Local energies for the quantum dimer model on a graph of ten sites and 21 bonds

The bonds ⟨ij⟩ are 1–2, 1–3, 1–4, 2–4, 2–5, 2–6, 3–4, 3–6, 3–7, 3–8, 3–9, 4–6, 4–8, 4–10, 5–8, 5–9, 6–7, 6–9, 6–10, 7–8, 9–10. The states are the coverings of all sites by disjoint bonds. Each way of re-pairing two dimers has amplitude −t, and adds v to the energy of the covering that allows it. Enclose the lowest eigenvalue E₀ for
  (a) t = 1; v = 0
  (b) t = 1; v = −3
  (c) t = 1; v = −1

Bounds are rounded outwards (lower ones down, upper ones up). Percentages come from the rounded numbers as printed.

(a) No off-diagonal element is positive, so by Perron–Frobenius some ground state is nonnegative and has every symmetry. Up to the site permutation (1 10 7)(2 9 8)(3 4 6), the amplitudes (with their weights) are ψ₁ on [1–2 3–4 5–8 6–7 9–10] (3), ψ₂ on [1–2 3–4 5–9 6–10 7–8] (3), ψ₃ on [1–2 3–7 4–8 5–9 6–10] (3), ψ₄ on [1–2 3–7 4–10 5–8 6–9] (3), ψ₅ on [1–2 3–8 4–10 5–9 6–7] (3), ψ₆ on [1–2 3–9 4–10 5–8 6–7] (3). The weight w counts the configurations that share an amplitude. H is symmetric for the squared norm Σ wψ², and ⟨H⟩ = Σ wψ(Hψ)/Σ wψ². On the amplitudes, H acts as
  (Hψ)₁ = −ψ₂ − ψ₅ − ψ₆
  (Hψ)₂ = −ψ₁ − ψ₃ − ψ₄
  (Hψ)₃ = −ψ₂
  (Hψ)₄ = −ψ₂ − ψ₆
  (Hψ)₅ = −ψ₁ − ψ₆
  (Hψ)₆ = −ψ₁ − ψ₄ − ψ₅
The row sums are −3, −3, −1, −2, −2, −3, so E₀ ≥ −3 (Gershgorin).

For any positive ψ, the lowest level is a weighted average of the entry-by-entry ratios Hψ/ψ, as the overlap of ψ with that nonnegative ground state shows. So the least ratio is a lower bound (Barta), while ⟨H⟩ is an upper bound. ψ = (6, 5, 2, 5, 5, 6) gives Hψ = (−16, −13, −5, −11, −12, −16), with ratios of about −2.67, −2.6, −2.5, −2.2, −2.4, −2.67. The least gives E₀ ≥ −8/3 ≥ −2.6667, and ⟨H⟩ = (−288 − 195 − 30 − 165 − 180 − 288)/(108 + 75 + 12 + 75 + 75 + 108) = −382/151 ≤ −2.5298.

ψ = (18, 14, 6, 12, 14, 17) gives Hψ = (−45, −36, −14, −31, −35, −44), with ratios of about −2.5, −2.57, −2.33, −2.58, −2.5, −2.59. The least gives E₀ ≥ −44/17 ≥ −2.5883, and ⟨H⟩ = (−2430 − 1512 − 252 − 1116 − 1470 − 2244)/(972 + 588 + 108 + 432 + 588 + 867) = −3008/1185 ≤ −2.5383.

ψ = (72, 57, 23, 50, 56, 70) gives Hψ = (−183, −145, −57, −127, −142, −178), with ratios of about −2.54, −2.54, −2.48, −2.54, −2.54, −2.54. The least gives E₀ ≥ −145/57 ≥ −2.5439, and ⟨H⟩ = (−39528 − 24795 − 3933 − 19050 − 23856 − 37380)/(15552 + 9747 + 1587 + 7500 + 9408 + 14700) ≤ −2.5394.

Hence −2.5439 ≤ E₀ ≤ −2.5394, a gap of 0.18% of the trial energy's depth below the best unsymmetrized configuration (at 0). Numerically (uncertified) E₀ ≈ −2.53948, so the lower bound has 98% of the slack.

(b) Now
  (Hψ)₁ = −9ψ₁ − ψ₂ − ψ₅ − ψ₆
  (Hψ)₂ = −ψ₁ − 9ψ₂ − ψ₃ − ψ₄
  (Hψ)₃ = −ψ₂ − 3ψ₃
  (Hψ)₄ = −ψ₂ − 6ψ₄ − ψ₆
  (Hψ)₅ = −ψ₁ − 6ψ₅ − ψ₆
  (Hψ)₆ = −ψ₁ − ψ₄ − ψ₅ − 9ψ₆
The row sums are −12, −12, −4, −8, −8, −12, so E₀ ≥ −12.

ψ = (5, 4, 1, 2, 2, 5) gives Hψ = (−56, −44, −7, −21, −22, −54), with ratios −11.2, −11, −7, −10.5, −11, −10.8. The least gives E₀ ≥ −56/5 = −11.2, and ⟨H⟩ = (−840 − 528 − 21 − 126 − 132 − 810)/(75 + 48 + 3 + 12 + 12 + 75) = −10.92.

ψ = (8, 6, 1, 3, 3, 7) gives Hψ = (−88, −66, −9, −31, −33, −77), with ratios of about −11, −11, −9, −10.33, −11, −11. The least gives E₀ ≥ −11, and ⟨H⟩ = (−2112 − 1188 − 27 − 279 − 297 − 1617)/(192 + 108 + 3 + 27 + 27 + 147) = −230/21 ≤ −10.9523.

ψ = (72, 52, 7, 23, 27, 62) gives Hψ = (−789, −570, −73, −252, −296, −680), with ratios of about −10.96, −10.96, −10.43, −10.96, −10.96, −10.97. The least gives E₀ ≥ −340/31 ≥ −10.9678, and ⟨H⟩ = (−170424 − 88920 − 1533 − 17388 − 23976 − 126480)/(15552 + 8112 + 147 + 1587 + 2187 + 11532) ≤ −10.9599.

Hence −10.9678 ≤ E₀ ≤ −10.9599, a gap of 0.40% of the trial energy's depth below the best unsymmetrized configuration (at −9). Numerically E₀ ≈ −10.96012, so the lower bound has 97% of the slack.

(c) Now
  (Hψ)₁ = −3ψ₁ − ψ₂ − ψ₅ − ψ₆
  (Hψ)₂ = −ψ₁ − 3ψ₂ − ψ₃ − ψ₄
  (Hψ)₃ = −ψ₂ − ψ₃
  (Hψ)₄ = −ψ₂ − 2ψ₄ − ψ₆
  (Hψ)₅ = −ψ₁ − 2ψ₅ − ψ₆
  (Hψ)₆ = −ψ₁ − ψ₄ − ψ₅ − 3ψ₆
The row sums are −6, −6, −2, −4, −4, −6, so E₀ ≥ −6.

ψ = (5, 4, 1, 3, 3, 5) gives Hψ = (−27, −21, −5, −15, −16, −26), with ratios of about −5.4, −5.25, −5, −5, −5.33, −5.2. The least gives E₀ ≥ −27/5 = −5.4, and ⟨H⟩ = (−405 − 252 − 15 − 135 − 144 − 390)/(75 + 48 + 3 + 27 + 27 + 75) = −447/85 ≤ −5.2588.

ψ = (17, 13, 4, 9, 10, 16) gives Hψ = (−90, −69, −17, −47, −53, −84), with ratios of about −5.29, −5.31, −4.25, −5.22, −5.3, −5.25. The least gives E₀ ≥ −69/13 ≥ −5.3077, and ⟨H⟩ = (−4590 − 2691 − 204 − 1269 − 1590 − 4032)/(867 + 507 + 48 + 243 + 300 + 768) = −4792/911 ≤ −5.2601.

ψ = (44, 33, 8, 23, 26, 41) gives Hψ = (−232, −174, −41, −120, −137, −216), with ratios of about −5.27, −5.27, −5.125, −5.22, −5.27, −5.27. The least gives E₀ ≥ −58/11 ≥ −5.2728, and ⟨H⟩ = (−30624 − 17226 − 984 − 8280 − 10686 − 26568)/(5808 + 3267 + 192 + 1587 + 2028 + 5043) ≤ −5.2646.

Hence −5.2728 ≤ E₀ ≤ −5.2646, a gap of 0.36% of the trial energy's depth below the best unsymmetrized configuration (at −3). Numerically E₀ ≈ −5.26473, so the lower bound has 98% of the slack.